A characteristic polynomial for two electrons on an octahedron

The bonds ⟨ij⟩ are 1–2, 1–3, 1–4, 1–5, 2–3, 2–4, 2–6, 3–5, 3–6, 4–5, 4–6, 5–6. An up and a down electron hop with amplitude −t, and have energy U on the same site and V on bonded sites. Enclose the lowest eigenvalue E₀ for
  (a) t = 1; U = 12; V = 0
  (b) t = 1; U = 2; V = −1
  (c) t = 3; U = 12; V = 2
  (d) t = 2; U = 3; V = 3

Bounds are rounded outwards (lower ones down, upper ones up). Percentages come from the rounded numbers as printed.

(a) Let ψ depend on the particles' sites, in the order named. No off-diagonal element is positive, so by Perron–Frobenius some ground state is nonnegative and has every symmetry. Up to the site permutations (1 2 3 6 5 4), (1 6) and (1 2 6 5), and exchanging the electrons, the amplitudes (with their weights) are ψ₁ on [1,1] (6), ψ₂ on [1,2] (24), ψ₃ on [1,6] (6). The weight w counts the configurations that share an amplitude. H is symmetric for the squared norm Σ wψ², and ⟨H⟩ = Σ wψ(Hψ)/Σ wψ². On the amplitudes, H acts as
  (Hψ)₁ = 12ψ₁ − 8ψ₂
  (Hψ)₂ = −2ψ₁ − 4ψ₂ − 2ψ₃
  (Hψ)₃ = −8ψ₂
The sums of the principal minors, size by size, are 12 − 4 = 8; −64 − 16 = −80; −192. So q(x) = det(x − H) = x³ − 8x² − 80x + 192.

Expand about a whole number just below the spectrum: q(−8 + u) = u³ − 32u² + 240u − 192. The roots u are real because H is Hermitian, and positive because the signs alternate. With cₖ the coefficient of uᵏ, Σ 1/u = −c₁/c₀ and Σ 1/u² = (c₁² − 2c₀c₂)/c₀², and each sum exceeds the term of the lowest root. Σ 1/u = 5/4 gives E₀ ≥ −7.2000 (Newton's step), and Σ 1/u² = (240² − 2·192·32)/192² gives E₀ ≥ −8 + 192/√45312 ≥ −7.0981. The quotient of the sums is a weighted mean of the roots, so E₀ ≤ −8 + 240·192/45312 ≤ −6.9830. The trial state ψ = (3, 7, 8) has Hψ = (−20, −50, −56) and ⟨H⟩ = (−360 − 8400 − 2688)/(54 + 1176 + 384) = −1908/269 ≤ −7.0929.

Hence −7.0981 ≤ E₀ ≤ −7.0929, a gap of 0.073% of the trial energy's depth below the best unsymmetrized configuration (at 0). Numerically (uncertified) E₀ ≈ −7.09355, so the lower bound has 88% of the slack.

(b) Now
  (Hψ)₁ = 2ψ₁ − 8ψ₂
  (Hψ)₂ = −2ψ₁ − 5ψ₂ − 2ψ₃
  (Hψ)₃ = −8ψ₂
The minors add to 2 − 5 = −3; −26 − 16 = −42; −32. So q(x) = x³ + 3x² − 42x + 32.

Now q(−9 + u) = u³ − 24u² + 147u − 76. Σ 1/u = 147/76 gives E₀ ≥ −8.4830, and Σ 1/u² = (147² − 2·76·24)/76² gives E₀ ≥ −9 + 76/√17961 ≥ −8.4330. Their quotient gives E₀ ≤ −9 + 147·76/17961 ≤ −8.3779. The trial state ψ = (3, 4, 4) has Hψ = (−26, −34, −32) and ⟨H⟩ = (−468 − 3264 − 768)/(54 + 384 + 96) = −750/89 ≤ −8.4269.

Hence −8.4330 ≤ E₀ ≤ −8.4269, a gap of 0.082% of the trial energy's depth below the best unsymmetrized configuration (at −1). Numerically E₀ ≈ −8.43147, so the upper bound has 75% of the slack.

(c) Now
  (Hψ)₁ = 12ψ₁ − 24ψ₂
  (Hψ)₂ = −6ψ₁ − 10ψ₂ − 6ψ₃
  (Hψ)₃ = −24ψ₂
The minors add to 12 − 10 = 2; −264 − 144 = −408; −1728. So q(x) = x³ − 2x² − 408x + 1728.

Now q(−22 + u) = u³ − 68u² + 1132u − 912. Σ 1/u = 283/228 gives E₀ ≥ −21.1944, and Σ 1/u² = (1132² − 2·912·68)/912² gives E₀ ≥ −22 + 912/√1157392 ≥ −21.1523. Their quotient gives E₀ ≤ −22 + 1132·912/1157392 ≤ −21.1080. The trial state ψ = (5, 7, 8) has Hψ = (−108, −148, −168) and ⟨H⟩ = (−3240 − 24864 − 8064)/(150 + 1176 + 384) = −6028/285 ≤ −21.1508.

Hence −21.1523 ≤ E₀ ≤ −21.1508, a gap of 0.0071% of the trial energy's depth below the best unsymmetrized configuration (at 0). Numerically E₀ ≈ −21.15165, so the upper bound has 57% of the slack.

(d) Now
  (Hψ)₁ = 3ψ₁ − 16ψ₂
  (Hψ)₂ = −4ψ₁ − 5ψ₂ − 4ψ₃
  (Hψ)₃ = −16ψ₂
The minors add to 3 − 5 = −2; −79 − 64 = −143; −192. So q(x) = x³ + 2x² − 143x + 192.

Now q(−14 + u) = u³ − 40u² + 389u − 158. Σ 1/u = 389/158 gives E₀ ≥ −13.5939, and Σ 1/u² = (389² − 2·158·40)/158² gives E₀ ≥ −14 + 158/√138681 ≥ −13.5758. Their quotient gives E₀ ≤ −14 + 389·158/138681 ≤ −13.5568. The trial state ψ = (4, 4, 5) has Hψ = (−52, −56, −64) and ⟨H⟩ = (−1248 − 5376 − 1920)/(96 + 384 + 150) = −1424/105 ≤ −13.5619.

Hence −13.5758 ≤ E₀ ≤ −13.5619, a gap of 0.10% of the trial energy's depth below the best unsymmetrized configuration (at 0). Numerically E₀ ≈ −13.5755, so the upper bound has 98% of the slack.